The saturation field of the spin-1 Heisenberg J₁–J₂ chain with single-ion anisotropy

Each site n ∈ ℤ has a spin Sₙ of length 1 (ħ = 1), and

H = H₀ − h Sᶻ_total, with H₀ = Σₙ [Sₙ·Sₙ₊₁ + 0.75 Sₙ·Sₙ₊₂ + 0.5 (Sᶻₙ)²].

Bracket h_sat, the least h at which the polarized state is a ground state.

Upper bounds are rounded up, after adding a tiny safety margin.

The polarized state has ⟨H₀⟩ = 1 + 0.75 × 1 + 0.5 × 1 = 2.25 per site. A magnon (one spin lowered by a step) of momentum k costs h + T(k), with T(k) = −4 + 2 cos k + 1.5 cos 2k.

With u = cos k, h + T = h + 3u² + 2u − 5.5. This is h − 0.5 at k = 0 and h − 4.5 at k = π. Over all k, the largest root in h occurs at cos k = −1/3. Below it a magnon lowers the energy, so h_sat ≥ h₁ = 35/6, where h + T = 3(u + 1/3)².

For each spin let ν = s − Sᶻ and β = S⁺/√(2s). Then, summing the quadratic form over sites, H = const + β†(h + T)β + V, with

V = Σₙ [νₙνₙ₊₁ + 0.75 νₙνₙ₊₂ + (h − 3) νₙ(νₙ − 1)/2].

At h = 35/6, with |A|² = A†A, β†(h + T)β = Σₙ [(1/24) |3S⁺ₙ + 2S⁺ₙ₊₁ + 3S⁺ₙ₊₂|²]. Every part is nonnegative at h₁, so h_sat = h₁ exactly.

For comparison, H is the sum of the translates of

K = (1/2) (S₁·S₂ + S₂·S₃) + (3/4) S₁·S₃ + (1/6) [(Sᶻ₁)² + (Sᶻ₂)² + (Sᶻ₃)²] − h[(1/3) (Sᶻ₁ + Sᶻ₂ + Sᶻ₃)],

whose polarized state lies below all its states with 1, 2, 3 and 4 magnons beyond h ≈ 6.50000, 5.063, 3.667 and 2.532 respectively (no larger number needs more than the highest of these), so h_sat ≤ 6.50001. Adding to K the best terms that cancel between translates gives 5.83334.

With coupling g on (Sᶻₙ)², the cluster S₁…S₅ confirms each h₁ as h_sat to 0.00001:

g | h₁ | reached at
−0.5 | 29/6 | cos k = −1/3
0.25 | 67/12 | cos k = −1/3
0.75 | 73/12 | cos k = −1/3
1 | 19/3 | cos k = −1/3
1.5 | 41/6 | cos k = −1/3
2 | 22/3 | cos k = −1/3